From DQG towards DQG+T1+T2, one inequality at a time: quintet VB, (6e, 8o)

The bond length is set to 1.89 Å. H is the Coulomb Hamiltonian of 6 electrons in the 8 natural orbitals of a ⁵B₂ CASSCF/cc-pVDZ solution, with 11 inner orbitals (7 a₁, 2 b₁, 2 b₂) kept full. This finite model is defined by its integrals in double precision, and its lower bounds say nothing about the continuum.

Orbitals (C2v labels; main atomic weights):
1 (b₁): π; V 3d 50%, B 2p 48%
2 (a₁): σ; V 4s 66%, B 2p 16%
3 (a₁): V 3dδ
4 (b₂): π; V 3d 53%, B 2p 45%
5 (a₁): V 3dσ
6 (b₁): π*; V 3d 49%, B 2p 48%
7 (b₂): π*; B 2p 49%, V 3d 46%
8 (a₂): V 3dδ

The determinant Φ with occupations |21111000⟩ and unpaired spins up lies at −967.3310 hartree. E is H's lowest quintet eigenvalue, in millihartree (mEh) from there, and −E will be called the correlation energy. Starting from the DQG lower bound, how much does each short violated inequality of type T1 or T2 buy?

Energy bounds are rounded outwards (lower ones down, upper ones up). The gaps and percentages that follow come from the printed numbers.

⟨H⟩ is linear in the one- and two-electron density matrices (the moments), so its minimum under conditions that every state obeys is a lower bound, here certified in interval arithmetic. The minimizing moments are called the optimum. With annihilators a, occupations n = a†a and their total N, ⟨B†B⟩ ≥ 0 for any linear combination B of monomials aa (D), a†a† (Q) or a†a (G). For aaa (T1) or a†aa (T2), the three-electron terms cancel in ⟨B†B + BB†⟩ ≥ 0. With S_z = S = 2, the sum rules are ⟨X(N↑ − 5)⟩ = ⟨X(N↓ − 1)⟩ = ⟨XS₊⟩ = 0 for X = 1 or a†a.

Full CI (104 ⁵B₂ functions) gives a state Ψ with the leading weights |21111000⟩ 0.791, |01111200⟩ 0.060, |11101110⟩ 0.048, |11111100⟩ 0.038, |11120001⟩ 0.032, |11110011⟩ 0.0081 and occupations 1.725, 1.000, 0.995, 0.974, 0.952, 0.223, 0.076, 0.054. Another quintet lies only about 2.9 mEh higher, so an optimum may resemble a mixture of states more than Ψ. Ψ proves E ≤ −96.64 and is numerically exact, so a lower bound's gap to that is its own slack. DQG gives E ≥ −115.86, a gap of 20% of the correlation energy, and DQG+T1+T2 gives E ≥ −101.95 (5.5%, in 16 s). Each step below finds a few monomials that expose a violation in the last optimum, imposes the condition on all their combinations (a small block of its matrix), and minimizes again. Progress is given as a share of the way from DQG to DQG+T1+T2. Moments are uncertified, and those of the DQG optimum include the occupations 1.343, 0.990, 0.717, 1.214, 0.904, 0.233, 0.198, 0.401.

Step 1. The optimum violates T1 on orbitals 3, 8 [V 3dδ]. For B = a₈↑a₃↓a₃↑ (braces are anticommutators), {B†, B} = n₃↑n₃↓n₈↑ + (1−n₃↑)(1−n₃↓)(1−n₈↑) = 1 − n₃↑ − n₃↓ − n₈↑ + n₃↑n₃↓ + n₃↑n₈↑ + n₃↓n₈↑ has the mean 0.002 in Ψ, but −0.019 in that optimum. Then E ≥ −115.58, up by 0.28, and 2.0% of the way.

Step 2. The optimum violates T1 on orbitals 3 [V 3dδ], 4 [π], 6, 7 [π*] and 8 [V 3dδ]. Take B₁ = a₈↑a₄↑a₃↑ and B₂ = a₇↑a₆↑a₄↑.
rounded mean of | Ψ | after step 1
{B₁†, B₁} = n₃↑n₄↑n₈↑ + (1−n₃↑)(1−n₄↑)(1−n₈↑) = 1 − n₃↑ − n₄↑ − n₈↑ + n₃↑n₄↑ + n₃↑n₈↑ + n₄↑n₈↑ | 0.040 | 0.044
{B₂†, B₂} = n₄↑n₆↑n₇↑ + (1−n₄↑)(1−n₆↑)(1−n₇↑) | 0.001 | 0.040
{B₁†, B₂} = −[n₄↑ + (1−n₄↑)]a†₃↑a†₈↑a₇↑a₆↑ = −a†₃↑a†₈↑a₇↑a₆↑ | 0.002 | 0.065
In the last column the cross term's size exceeds the Cauchy–Schwarz limit √(0.044×0.040) = 0.042. For B = B₁ − B₂, ⟨B†B + BB†⟩ = 0.044 + 0.040 − 2×0.065 = −0.046, against 0.037 in Ψ. Then E ≥ −115.50, up by 0.08, and 2.6% of the way.

Step 3. The optimum violates T1 on orbitals 1 [π], 5 [V 3dσ], 6, 7 [π*] and 8 [V 3dδ]. Take B₁ = a₈↑a₇↑a₆↑ and B₂ = a₆↑a₅↑a₁↑.
rounded mean of | Ψ | after step 2
{B₁†, B₁} = n₆↑n₇↑n₈↑ + (1−n₆↑)(1−n₇↑)(1−n₈↑) = 1 − n₆↑ − n₇↑ − n₈↑ + n₆↑n₇↑ + n₆↑n₈↑ + n₇↑n₈↑ | 0.796 | 0.557
{B₂†, B₂} = n₁↑n₅↑n₆↑ + (1−n₁↑)(1−n₅↑)(1−n₆↑) | 0.026 | −0.004
{B₁†, B₂} = [n₆↑ + (1−n₆↑)]a†₇↑a†₈↑a₅↑a₁↑ = a†₇↑a†₈↑a₅↑a₁↑ | 0.070 | 0.086
The last column's −0.004 for B₂ is already impossible, and the cross term makes it worse. For B = B₁ − 4B₂, ⟨B†B + BB†⟩ = 0.557 − 16×0.004 − 8×0.086 = −0.195, against 0.652 in Ψ. Then E ≥ −115.37, up by 0.13, and 3.5% of the way.

Step 4. The optimum violates T1 on orbitals 1 [π] and 6 [π*]. For B = a₆↑a₁↓a₁↑, {B†, B} = n₁↑n₁↓n₆↑ + (1−n₁↑)(1−n₁↓)(1−n₆↑) = 1 − n₁↑ − n₁↓ − n₆↑ + n₁↑n₁↓ + n₁↑n₆↑ + n₁↓n₆↑ has the mean 0.007 in Ψ, but −0.013 in that optimum. Then E ≥ −115.26, up by 0.11, and 4.3% of the way.

Step 5. The optimum violates T2 on orbitals 4 [π], 5 [V 3dσ], 6, 7 [π*] and 8 [V 3dδ]. Take B₁ = a†₅↑a₈↑a₇↑ and B₂ = a†₆↑a₇↑a₄↑.
rounded mean of | Ψ | after step 4
{B₁†, B₁} = (1−n₅↑)n₇↑n₈↑ + n₅↑(1−n₇↑)(1−n₈↑) = n₅↑ − n₅↑n₇↑ − n₅↑n₈↑ + n₇↑n₈↑ | 0.896 | 0.580
{B₂†, B₂} = n₄↑(1−n₆↑)n₇↑ + (1−n₄↑)n₆↑(1−n₇↑) | 0.023 | −0.004
{B₁†, B₂} = −[n₇↑ + (1−n₇↑)]a†₆↑a†₈↑a₅↑a₄↑ = −a†₆↑a†₈↑a₅↑a₄↑ | −0.049 | −0.088
The last column's −0.004 for B₂ is already impossible, and the cross term makes it worse. For B = B₁ + 4B₂, ⟨B†B + BB†⟩ = 0.580 − 16×0.004 − 8×0.088 = −0.188, against 0.872 in Ψ. Then E ≥ −115.15, up by 0.11, and 5.1% of the way.

Step 6. The optimum violates T1 on orbitals 1 [π], 3 [V 3dδ], 5 [V 3dσ], 6, 7 [π*] and 8 [V 3dδ]. Take B₁ = a₈↑a₇↑a₆↑, B₂ = a₆↑a₅↑a₁↑ and B₃ = a₆↑a₃↑a₁↑.
rounded mean of | Ψ | after step 5
{B₁†, B₁} = n₆↑n₇↑n₈↑ + (1−n₆↑)(1−n₇↑)(1−n₈↑) = 1 − n₆↑ − n₇↑ − n₈↑ + n₆↑n₇↑ + n₆↑n₈↑ + n₇↑n₈↑ | 0.796 | 0.575
{B₂†, B₂} = n₁↑n₅↑n₆↑ + (1−n₁↑)(1−n₅↑)(1−n₆↑) | 0.026 | 0.012
{B₃†, B₃} = n₁↑n₃↑n₆↑ + (1−n₁↑)(1−n₃↑)(1−n₆↑) | 0.019 | 0.007
{B₁†, B₂} = [n₆↑ + (1−n₆↑)]a†₇↑a†₈↑a₅↑a₁↑ = a†₇↑a†₈↑a₅↑a₁↑ | 0.070 | 0.082
{B₁†, B₃} = [n₆↑ + (1−n₆↑)]a†₇↑a†₈↑a₃↑a₁↑ = a†₇↑a†₈↑a₃↑a₁↑ | −0.044 | −0.082
{B₂†, B₃} = [n₁↑n₆↑ − (1−n₁↑)(1−n₆↑)]a†₅↑a₃↑ = −(1 − n₁↑ − n₆↑)a†₅↑a₃↑ | −0.009 | 0.016
For B = B₁ − 3B₂ + 3B₃, the last column gives ⟨B†B + BB†⟩ = 0.575 + 9×0.012 + 9×0.007 − 6×0.082 − 6×0.082 − 18×0.016 = −0.526, against 0.679 in Ψ. Then E ≥ −114.88, up by 0.27, and 7.0% of the way.

Step 7. The optimum violates T2 on orbitals 1, 4 [π], 6, 7 [π*] and 8 [V 3dδ]. Take B₁ = a†₄↑a₈↑a₁↑ and B₂ = a†₇↑a₈↑a₆↑.
rounded mean of | Ψ | after step 6
{B₁†, B₁} = n₁↑(1−n₄↑)n₈↑ + (1−n₁↑)n₄↑(1−n₈↑) = n₄↑ − n₁↑n₄↑ + n₁↑n₈↑ − n₄↑n₈↑ | 0.081 | 0.057
{B₂†, B₂} = n₆↑(1−n₇↑)n₈↑ + (1−n₆↑)n₇↑(1−n₈↑) | 0.035 | 0.003
{B₁†, B₂} = [n₈↑ + (1−n₈↑)]a†₁↑a†₇↑a₆↑a₄↑ = a†₁↑a†₇↑a₆↑a₄↑ | −0.043 | −0.044
In the last column the cross term's size exceeds the Cauchy–Schwarz limit √(0.057×0.003) = 0.013. For B = B₁ + B₂, ⟨B†B + BB†⟩ = 0.057 + 0.003 − 2×0.044 = −0.028, against 0.030 in Ψ. Then E ≥ −114.85, up by 0.03, and 7.3% of the way.

Step 8. The optimum violates T1 on orbitals 4 [π], 5 [V 3dσ] and 7 [π*]. For B = a₇↑a₅↑a₄↑, {B†, B} = n₄↑n₅↑n₇↑ + (1−n₄↑)(1−n₅↑)(1−n₇↑) = 1 − n₄↑ − n₅↑ − n₇↑ + n₄↑n₅↑ + n₄↑n₇↑ + n₅↑n₇↑ has the mean 0.009 in Ψ, but −0.014 in that optimum. Then E ≥ −114.70, up by 0.15, and 8.3% of the way.

Some later steps, taken in the same way:
step | type | the block's lowest eigenvalue | E ≥ | of the way | gap over −E
10 | T1 | −0.0093 | −114.29 | 11% | 18%
15 | T1 | −0.0056 | −113.85 | 14% | 18%
20 | T1 | −0.015 | −113.72 | 15% | 18%
30 | T1 | −0.0044 | −113.33 | 18% | 17%
40 | T1 | −0.0029 | −112.88 | 21% | 17%

At step 10, withdrawing the block of step 1, 2, 3, 4, 5, 6, 7 or 8 would cost 0.31, 0.10, under 0.01, 0.10, under 0.01, 0.43, under 0.01 or under 0.01 mEh. After step 40, the whole matrices still have an eigenvalue of −0.033 in T1 and −0.061 in T2.